A two-electron quantum dot, between two solvable couplings

Two electrons in ℝ² have H = ½(p₁² + p₂² + r₁² + r₂²) + V in oscillator units, with V = 12/r at distance r. In effective atomic units that is ω = 1/144. E is the lowest level with relative angular momentum 5 (a triplet) and an unexcited centre of mass.

Bounds are rounded outwards (lower ones down, upper ones up), and λ's fraction of the way between the solvable couplings is rounded down. Relative errors come from the printed numbers.

Write the state as f(r) times the free r⁵ exp(−r²/4). On f, H = 7 + K + V, and means ⟨…⟩ have the weight r¹¹ exp(−r²/2). Here Krᵏ = k rᵏ − k(k + 10) rᵏ⁻². With V = λ/r and ε = E − 7, f = Σcₖrᵏ needs k(k + 10)cₖ = λcₖ₋₁ + (k − 2 − ε)cₖ₋₂, with c₀ = 1.

To end at degree 3 the series needs ε = 3, and then c₁ = (1/11)λ, c₂ = −1/8 + (1/264)λ², c₃ = −(9/1144)λ + (1/10296)λ³ and c₄ = 1/448 − (5/24024)λ² + (1/576576)λ⁴. The largest zero of c₄, λ² = 60 + √2313, λ ≈ 10.39681, gives the nodeless ground state f ≈ 1 + 0.9452r + 0.2844r² + 0.02736r³.

To end at degree 4 the series needs ε = 4, and then c₁ = (1/11)λ, c₂ = −1/6 + (1/264)λ², c₃ = −(29/2574)λ + (1/10296)λ³, c₄ = 1/168 − (97/288288)λ² + (1/576576)λ⁴ and c₅ = (1241/5405400)λ − (5/864864)λ³ + (1/43243200)λ⁵. The largest zero of c₅, λ² = 125 + √5697, λ ≈ 14.15904, gives likewise f ≈ 1 + 1.287r + 0.5927r² + 0.1162r³ + 0.008205r⁴.

ε(λ) is concave, being a minimum of linear functions, and λ = 12 lies at least 0.42612 of the way from 10.39681 to 14.15904, so ε ≥ 3 + 0.42612 ≥ 3.4261. The two exact states, used as trial states, give the tangents 3 + 1.60319 × 0.271107 ≤ 3.4347 and 4 − 2.15904 × 0.260714 ≤ 3.4372, whose slopes are their means of 1/r. The chord can be rescaled. Give the first problem 0.58 of the relative kinetic energy and 0.552 of the trap, and the second the rest. They use 10.39681(0.58³ × 0.552)^¼ + 14.15904(0.42³ × 0.448)^¼ ≈ 11.9995 of λ, so ε ≥ 9√(0.58 × 0.552) + 10√(0.42 × 0.448) − 6 ≥ 3.43018.

At λ = 12 itself, take ε = 3.413, the best from a scan, and stop at degree 4, working with exact coefficients and rounding only for display:
f ≈ 1 + (12/11)r + 0.40325r² + 0.056579r³ + 0.0019494r⁴
(K + V − 3.413)f ≈ 2.509×10⁻⁵r³ + 0.001144r⁴.
Both are positive, so Barta gives ε ≥ 3.413.
With 3.545 and degree 3:
f ≈ 1 + (12/11)r + 0.39775r² + 0.051195r³
(K + V − 3.545)f ≈ −0.0001822r² − 0.02790r³.
Their signs differ everywhere, so the mean energy is lower and ε ≤ 3.545.

⟨Krᵏ⟩ = 0 and ⟨r⟩ = μ = (693/256)√(π/2) ≈ 3.392761 give ⟨r²⟩ = 12, ⟨r³⟩ = 13μ, ⟨r⁴⟩ = 168, ⟨r⁵⟩ = 195μ, ⟨r⁶⟩ = 2688, ⟨r⁷⟩ = 3315μ and ⟨r⁸⟩ = 48384. So Barta's unrounded f has ⟨f²⟩ ≈ 173.37, mean 3.413 + 0.017946016 and variance 4.7097×10⁻⁵. The series ends at degree 5 with one change of sign at λ ≈ 10.76, where the second level is therefore at least 5, and it rises with λ, so Temple subtracts 4.7097×10⁻⁵/(5 − 3.430946016).

Against the estimate ε ≈ 3.43092115 from 14 powers:
method | ε | relative error
chord | ≥ 3.4261 | 0.14%
rescaled chord | ≥ 3.43018 | 0.022%
series of degree 4 | ≥ 3.413 | 0.52%
Temple | ≥ 3.4309159 | 0.00015%
better tangent | ≤ 3.4347 | 0.11%
series of degree 3 | ≤ 3.545 | 3.3%
mean of Barta's f | ≤ 3.430947 | 0.00075%
Hence 10.4309159 ≤ E ≤ 10.430947.